Completing the square for a hindered plane rotor

(a) A plane rotor has H = −d²/dθ² + V with V = −(1/4) cos θ − 2 cos 2θ, on 2π-periodic functions and in units of its rotational constant. E₀ is its lowest energy. Bound E₀ from below by factorizing H, and from above by a trial state.
(b) As in (a), with V = −cos θ − 2 cos 2θ.
(c) As in (a), with V = −4 cos θ − 2 cos 2θ.

Bounds are rounded outwards (lower ones down, upper ones up). Gaps, and the percentages by which bounds miss, come from the rounded numbers as printed.

(a) The ground state has no node, so work among states even in θ. With c = cos θ ∈ [−1, 1], V = −4c² − c/4 + 2.

For real W(θ), integrating ‖ψ′ + Wψ‖² by parts gives H = A†A + U, with A = d/dθ + W and U = V + W′ − W². As A†A ≥ 0, E₀ ≥ inf U, and a number lies under U if the difference can be written with no negative term.

With W = ac sin θ, U = a²c⁴ + (−a² + 2a − 4)c² − c/4 + 2 − a, and inf U is largest near a = 1.48. For W = (3c/2) sin θ,
  W′ = 3c² − 3/2 and W² = 9c²/4 − 9c⁴/4
  U = 9c⁴/4 − 13c²/4 − c/4 + 1/2
  U + 9/10 = 9c⁴/4 − 13c²/4 − c/4 + 7/5 = (9/4)(c² − 3/4)² + (1/8)(c − 1)² + 3/320 ≥ 0
so E₀ ≥ −9/10 = −0.9.

Upper bound. The mean energy of any trial state is at least E₀. Take ψ = 1 + 2c, so that ψ′ = −2 sin θ. Averaging over the normalized measure, ⟨cⁿ⁺²⟩/⟨cⁿ⟩ = (n + 1)/(n + 2) and odd moments vanish, so ⟨c²⟩ = 1/2 and ⟨c⁴⟩ = 3/8. Then
  norm = ⟨4c² + 4c + 1⟩ = 2 + 1 = 3
  kinetic = ⟨−4c² + 4⟩ = −2 + 4 = 2
  potential = ⟨−16c⁴ − 17c³ + 3c² + 31c/4 + 2⟩ = −6 + 3/2 + 2 = −5/2
and E₀ ≤ (2 − 5/2)/3 = −1/6 < −0.166.

A more flexible state does better. Take ψ = 1 + c + 2c², so that ψ′ = (−4c − 1) sin θ. With ⟨c⁶⟩ = 5/16 as well,
  norm = ⟨4c⁴ + 4c³ + 5c² + 2c + 1⟩ = 3/2 + 5/2 + 1 = 5
  kinetic = ⟨−16c⁴ − 8c³ + 15c² + 8c + 1⟩ = −6 + 15/2 + 1 = 5/2
  potential = ⟨−16c⁶ − 17c⁵ − 13c⁴ − 5c³/4 + 11c²/2 + 15c/4 + 2⟩ = −5 − 39/8 + 11/4 + 2 = −41/8
and E₀ ≤ (5/2 − 41/8)/5 = −21/40 = −0.525.

So −0.900 ≤ E₀ ≤ −0.525, a gap of 22% of the zero-point energy (1.70). Numerically (uncertified) E₀ ≈ −0.5545. On the same scale the lower bound misses it by 20%, and the upper bounds −0.166 and −0.525 by 23% and 1.7%. In the numerical state, ⟨A†A⟩ makes up 28% of E₀ + 9/10 and ⟨U + 9/10⟩ the other 72%.

(b) With c = cos θ ∈ [−1, 1], V = −4c² − c + 2.

With W = ac sin θ, U = a²c⁴ + (−a² + 2a − 4)c² − c + 2 − a, and inf U is largest near a = 1.59. For W = (3c/2) sin θ,
  W′ = 3c² − 3/2 and W² = 9c²/4 − 9c⁴/4
  U = 9c⁴/4 − 13c²/4 − c + 1/2
  U + 25/16 = 9c⁴/4 − 13c²/4 − c + 33/16 = (9/4)(c² − 5/6)² + (1/2)(1 − c)² ≥ 0
so E₀ ≥ −25/16 > −1.563.

With W = (bc + a) sin θ, U = b²c⁴ + 2abc³ + (a² − b² + 2b − 4)c² + (−2ab + a − 1)c − a² − b + 2, and inf U is largest near a = 1.04 and b = 0.734. For W = (3c/4 + 17/16) sin θ,
  W′ = 3c²/2 + 17c/16 − 3/4 and W² = −9c⁴/16 − 51c³/32 − 145c²/256 + 51c/32 + 289/256
  U = 9c⁴/16 + 51c³/32 − 495c²/256 − 49c/32 + 31/256
  U + 21/16 = (c + 1)[(c − 5/6)²(9c/16 + 5973/3584) + (1083/3584)(c − 109/114)²] ≥ 0
so E₀ ≥ −21/16 > −1.313.

Upper bound. Take ψ = 1 + 2c, so that ψ′ = −2 sin θ. Averaging over the normalized measure, ⟨cⁿ⁺²⟩/⟨cⁿ⟩ = (n + 1)/(n + 2) and odd moments vanish, so ⟨c²⟩ = 1/2 and ⟨c⁴⟩ = 3/8. Then
  norm = ⟨4c² + 4c + 1⟩ = 2 + 1 = 3
  kinetic = ⟨−4c² + 4⟩ = −2 + 4 = 2
  potential = ⟨−16c⁴ − 20c³ + 7c + 2⟩ = −6 + 2 = −4
and E₀ ≤ (2 − 4)/3 = −2/3 < −0.666.

A more flexible state does better. Take ψ = 1 + 2c + 2c², so that ψ′ = (−4c − 2) sin θ. With ⟨c⁶⟩ = 5/16 as well,
  norm = ⟨4c⁴ + 8c³ + 8c² + 4c + 1⟩ = 3/2 + 4 + 1 = 13/2
  kinetic = ⟨−16c⁴ − 16c³ + 12c² + 16c + 4⟩ = −6 + 6 + 4 = 4
  potential = ⟨−16c⁶ − 36c⁵ − 32c⁴ − 8c³ + 8c² + 7c + 2⟩ = −5 − 12 + 4 + 2 = −11
and E₀ ≤ (4 − 11)/(13/2) = −14/13 < −1.076.

So −1.313 ≤ E₀ ≤ −1.076, a gap of 13% of the zero-point energy (1.85). Numerically (uncertified) E₀ ≈ −1.1469. On the same scale the lower bounds −1.563 and −1.313 miss it by 22% and 9.0%, and the upper bounds −0.666 and −1.076 by 26% and 3.8%. In the numerical state, and for the last W, ⟨A†A⟩ makes up 12% of E₀ + 21/16 and ⟨U + 21/16⟩ the other 88%.

(c) With c = cos θ ∈ [−1, 1], V = −4c² − 4c + 2.

With W = a sin θ, U = (a² − 4)c² + (a − 4)c + 2 − a², and inf U is largest near a = 2.23. For W = (56/25) sin θ,
  W′ = 56c/25 and W² = 3136/625 − 3136c²/625
  U = 636c²/625 − 44c/25 − 1886/625
  U + 189/50 = 636c²/625 − 44c/25 + 953/1250 = (636/625)(c − 275/318)² + 277/198750 ≥ 0
so E₀ ≥ −189/50 = −3.78.

Upper bound. Take ψ = 1 + 2c, so that ψ′ = −2 sin θ. Averaging over the normalized measure, ⟨cⁿ⁺²⟩/⟨cⁿ⟩ = (n + 1)/(n + 2) and odd moments vanish, so ⟨c²⟩ = 1/2 and ⟨c⁴⟩ = 3/8. Then
  norm = ⟨4c² + 4c + 1⟩ = 2 + 1 = 3
  kinetic = ⟨−4c² + 4⟩ = −2 + 4 = 2
  potential = ⟨−16c⁴ − 32c³ − 12c² + 4c + 2⟩ = −6 − 6 + 2 = −10
and E₀ ≤ (2 − 10)/3 = −8/3 < −2.666.

A more flexible state does better. Take ψ = 1 + 5c + 5c², so that ψ′ = (−10c − 5) sin θ. With ⟨c⁶⟩ = 5/16 as well,
  norm = ⟨25c⁴ + 50c³ + 35c² + 10c + 1⟩ = 75/8 + 35/2 + 1 = 223/8
  kinetic = ⟨−100c⁴ − 100c³ + 75c² + 100c + 25⟩ = −75/2 + 75/2 + 25 = 25
  potential = ⟨−100c⁶ − 300c⁵ − 290c⁴ − 80c³ + 26c² + 16c + 2⟩ = −125/4 − 435/4 + 13 + 2 = −125
and E₀ ≤ (25 − 125)/(223/8) = −800/223 < −3.587.

So −3.780 ≤ E₀ ≤ −3.587, a gap of 8.6% of the zero-point energy (2.25). Numerically (uncertified) E₀ ≈ −3.7501. On the same scale the lower bound misses it by 1.3%, and the upper bounds −2.666 and −3.587 by 48% and 7.2%. In the numerical state, ⟨A†A⟩ makes up 5% of E₀ + 189/50 and ⟨U + 189/50⟩ the other 95%.